Density-matrix bounds for SNO⁻ as the orbital space grows

The model geometry is Cs, with these bond lengths in Å: N–O 1.22; N–S 1.72. Angle: S–N–O 118°. H(M) is the Coulomb Hamiltonian of 6 electrons in the 3 highest filled orbitals of restricted Hartree–Fock/cc-pVTZ and the first M − 3 of their MP2 natural virtual orbitals, with 13 inner orbitals (11 a′, 2 a″) kept full. This finite model is defined by its integrals in double precision, and its lower bounds say nothing about the continuum.

Orbitals (Cs labels; main atomic weights; outer means beyond the valence shells):
1 (a′): in-plane π*(N–O); O 2p 43%, N 2p 28%
2 (a″): π on S; S 3p 84%, O 2p 14%
3 (a′): S 3p
4 (a″): π*(N–O, N–S); N 2p 44%, O 2p 21%, non-valence 26%
5 (a′): σ*(N–S); S 3p 46%, N 2p 24%, non-valence 16%
6 (a′), 7 (a″), 8 (a′): outer S d
9 (a′): outer S p
10 (a″), 11 (a′), 12 (a″), 13 (a′): outer

E(M) is its lowest singlet eigenvalue, in millihartree (mEh) from the Hartree–Fock determinant Φ, at −526.8343 hartree. How tight are the lower bounds at M = 4, 5, 7, 8, 10, 11 and 13, and does a bound for one space hold in the next?

Energy bounds are rounded outwards (lower ones down, upper ones up), and the tabulated MP2, CCSD and CCSD(T) energies towards E. The gaps and percentages that follow come from the printed numbers, and are rounded up where marked ≤.

⟨H⟩ is linear in the one- and two-electron density matrices (the moments), so its minimum under conditions that every state obeys is a lower bound, here certified in interval arithmetic. The minimizing moments are called the optimum. With annihilators a, occupations n = a†a and their total N, ⟨B†B⟩ ≥ 0 for any linear combination B of monomials aa (D), a†a† (Q) or a†a (G). For aaa (T1) or a†aa (T2), the three-electron terms cancel in ⟨B†B + BB†⟩ ≥ 0. The moments are spin-invariant, and obey the sum rules ⟨X(N − 6)⟩ = ⟨XS_z⟩ = 0 for X = 1 or a†a.

The MP2 occupations of orbitals 4 to 13 are 0.022, 0.017, 0.012, 0.012, 0.0095, 0.0069, 0.0064, 0.0045, 0.0023, 0.0018. Full CI gives the trial states Ψ, which are numerically exact.
M | determinants | totally symmetric singlet functions | distinct moments | E ≤
4 | C(4,3)² = 16 | 6 | 50 | −9.7896
5 | C(5,3)² = 100 | 28 | 106 | −27.0973
7 | C(7,3)² = 1,225 | 254 | 353 | −53.511
8 | C(8,3)² = 3,136 | 606 | 583 | −65.760
10 | C(10,3)² = 14,400 | 2,510 | 1,358 | −79.57
11 | C(11,3)² = 27,225 | 4,595 | 1,969 | −87.76
13 | C(13,3)² = 81,796 | 13,106 | 3,758 | −95.99

Lower bounds, each with its gap over the correlation energy −E(M) and its seconds (– was not run):
M | DQ | DQG | DQG+T1 | DQG+T1+T2
4 | −9.7897 (≤ 0.0011%, 0.01) | −9.7897 (≤ 0.0011%, 0.02) | −9.7897 (≤ 0.0011%, 0.02) | −9.7897 (≤ 0.0011%, 0.05)
5 | −110.9 (309%, 0.02) | −28.274 (4.3%, 0.04) | −27.592 (1.8%, 0.05) | −27.1838 (0.32%, 0.2)
7 | −237.6 (344%, 0.05) | −60.93 (14%, 0.09) | −56.31 (5.2%, 0.2) | −53.750 (0.45%, 1.4)
8 | −360 (447%, 0.1) | −73.73 (12%, 0.2) | −70.03 (6.5%, 0.6) | −66.064 (0.46%, 4.5)
10 | −420 (428%, 1) | −89.17 (12%, 1.6) | −86.20 (8.3%, 3.5) | –
11 | −459 (423%, 2.2) | −97.01 (11%, 3.1) | −94.92 (8.2%, 7.2) | –
13 | −531 (453%, 13) | −106.96 (11%, 18) | – | –
At M = 4 there are only two holes, for which Q is exact.

At M = 5 (moments are uncertified), the DQG optimum violates T1, for example on orbitals 1 [in-plane π*(N–O)], 2 [π on S], 4 [π*(N–O, N–S)] and 5 [σ*(N–S)]. Take B₁ = a₅↓a₄↑a₁↑ and B₂ = a₄↓a₄↑a₂↑ (braces are anticommutators).
rounded mean of | Ψ | DQG
{B₁†, B₁} = n₁↑n₄↑n₅↓ + (1−n₁↑)(1−n₄↑)(1−n₅↓) = 1 − n₁↑ − n₄↑ − n₅↓ + n₁↑n₄↑ + n₁↑n₅↓ + n₄↑n₅↓ | 0.0087 | 0.0087
{B₂†, B₂} = n₂↑n₄↑n₄↓ + (1−n₂↑)(1−n₄↑)(1−n₄↓) | 0.0017 | 0.0006
{B₁†, B₂} = [n₄↑ + (1−n₄↑)]a†₁↑a†₅↓a₄↓a₂↑ = a†₁↑a†₅↓a₄↓a₂↑ | −0.0033 | −0.0042
In the last column the cross term's size exceeds the Cauchy–Schwarz limit √(0.0087×0.0006) = 0.0023. For B = B₁ + 2B₂, ⟨B†B + BB†⟩ = 0.0087 + 4×0.0006 − 4×0.0042 = −0.0057, against 0.0023 in Ψ. Alone, this 2×2 block gives E ≥ −28.179, closing 8.1% of the gap.

At M = 5, the DQG optimum violates T2, for example on orbitals 1 [in-plane π*(N–O)], 2 [π on S], 4 [π*(N–O, N–S)] and 5 [σ*(N–S)]. Take B₁ = a†₂↓a₂↑a₁↓ and B₂ = a†₅↑a₄↑a₂↑.
rounded mean of | Ψ | DQG
{B₁†, B₁} = n₁↓n₂↑(1−n₂↓) + (1−n₁↓)(1−n₂↑)n₂↓ = n₂↓ + n₁↓n₂↑ − n₁↓n₂↓ − n₂↑n₂↓ | 0.0095 | 0.0092
{B₂†, B₂} = n₂↑n₄↑(1−n₅↑) + (1−n₂↑)(1−n₄↑)n₅↑ | 0.0017 | 0.0003
{B₁†, B₂} = −[n₂↑ + (1−n₂↑)]a†₁↓a†₅↑a₄↑a₂↓ = −a†₁↓a†₅↑a₄↑a₂↓ | 0.0033 | 0.0042
In the last column the cross term's size exceeds the Cauchy–Schwarz limit √(0.0092×0.0003) = 0.0017. For B = B₁ − 2B₂, ⟨B†B + BB†⟩ = 0.0092 + 4×0.0003 − 4×0.0042 = −0.0064, against 0.0031 in Ψ. Alone, this 2×2 block gives E ≥ −28.112, closing 14% of the gap.

At M = 7, the DQG optimum violates T1, for example on orbitals 1 [in-plane π*(N–O)], 3 [S 3p], 5 [σ*(N–S)] and 6 [outer S d]. Take B₁ = a₆↑a₃↑a₁↑ and B₂ = a₅↑a₃↑a₁↑.
rounded mean of | Ψ | DQG
{B₁†, B₁} = n₁↑n₃↑n₆↑ + (1−n₁↑)(1−n₃↑)(1−n₆↑) = 1 − n₁↑ − n₃↑ − n₆↑ + n₁↑n₃↑ + n₁↑n₆↑ + n₃↑n₆↑ | 0.0020 | 0.0055
{B₂†, B₂} = n₁↑n₃↑n₅↑ + (1−n₁↑)(1−n₃↑)(1−n₅↑) | 0.0018 | 0.0001
{B₁†, B₂} = [n₁↑n₃↑ − (1−n₁↑)(1−n₃↑)]a†₆↑a₅↑ = −(1 − n₁↑ − n₃↑)a†₆↑a₅↑ | −0.0016 | −0.0041
In the last column the cross term's size exceeds the Cauchy–Schwarz limit √(0.0055×0.0001) = 0.0007. For B = B₁ + 2B₂, ⟨B†B + BB†⟩ = 0.0055 + 4×0.0001 − 4×0.0041 = −0.0105, against 0.0028 in Ψ. Alone, this 2×2 block gives E ≥ −60.84, closing 1.2% of the gap.

At M = 7, the DQG optimum violates T2, for example on orbitals 1 [in-plane π*(N–O)], 2 [π on S], 4 [π*(N–O, N–S)] and 5 [σ*(N–S)]. Take B₁ = a†₄↓a₄↑a₁↓ and B₂ = a†₅↑a₄↑a₂↑.
rounded mean of | Ψ | DQG
{B₁†, B₁} = n₁↓n₄↑(1−n₄↓) + (1−n₁↓)(1−n₄↑)n₄↓ = n₄↓ + n₁↓n₄↑ − n₁↓n₄↓ − n₄↑n₄↓ | 0.0081 | 0.0068
{B₂†, B₂} = n₂↑n₄↑(1−n₅↑) + (1−n₂↑)(1−n₄↑)n₅↑ | 0.0028 | −0.0005
{B₁†, B₂} = −[n₄↑ + (1−n₄↑)]a†₁↓a†₅↑a₄↓a₂↑ = −a†₁↓a†₅↑a₄↓a₂↑ | −0.0032 | −0.0043
The last column's −0.0005 for B₂ is already impossible, and the cross term makes it worse. For B = B₁ + 2B₂, ⟨B†B + BB†⟩ = 0.0068 − 4×0.0005 − 4×0.0043 = −0.0124, against 0.0065 in Ψ. Alone, this 2×2 block gives E ≥ −60.84, closing 1.2% of the gap.

The best bounds enclose the fall in E at each step. The last two columns name the first trial state that lies below the smaller space's lower bound.
step | at least | at most | undercuts DQG | undercuts DQ
4 → 5 | −9.7897 − (−27.0973) = 17.3076 | −9.7896 − (−27.1838) = 17.3942 | M = 5 | M = 5
5 → 7 | −27.1838 − (−53.511) = 26.3272 | −27.0973 − (−53.750) = 26.6527 | M = 7 | none here
7 → 8 | −53.750 − (−65.760) = 12.01 | −53.511 − (−66.064) = 12.553 | M = 8 | none here
8 → 10 | −66.064 − (−79.57) = 13.506 | −65.760 − (−86.20) = 20.44 | M = 10 | none here
10 → 11 | −86.20 − (−87.76) = 1.56 | −79.57 − (−94.92) = 15.35 | M = 13 | none here
11 → 13 | −94.92 − (−95.99) = 1.07 | −87.76 − (−106.96) = 19.2 | none here | none here
So a bound does not carry over: the best one for M = 4, 5, 7, 8, 10 or 11 is provably false in the next space.

Floating-point approximations, and the side of E(M) on which the bounds put them:
M | MP2 | CCSD | CCSD(T)
4 | −6.0 above | −9.7896 undecided | −9.7896 undecided
5 | −18.4 above | −26.68 above | −26.911 above
7 | −40.2 above | −52.91 above | −53.24 above
8 | −52.7 above | −64.93 above | −65.44 above
10 | −64.9 above | −78.29 above | −79.20 above
11 | −72.2 above | −86.24 above | −87.38 above
13 | −77.7 above | −93.5 above | −95.39 above
With all 78 virtual orbitals, MP2 gives −103.8.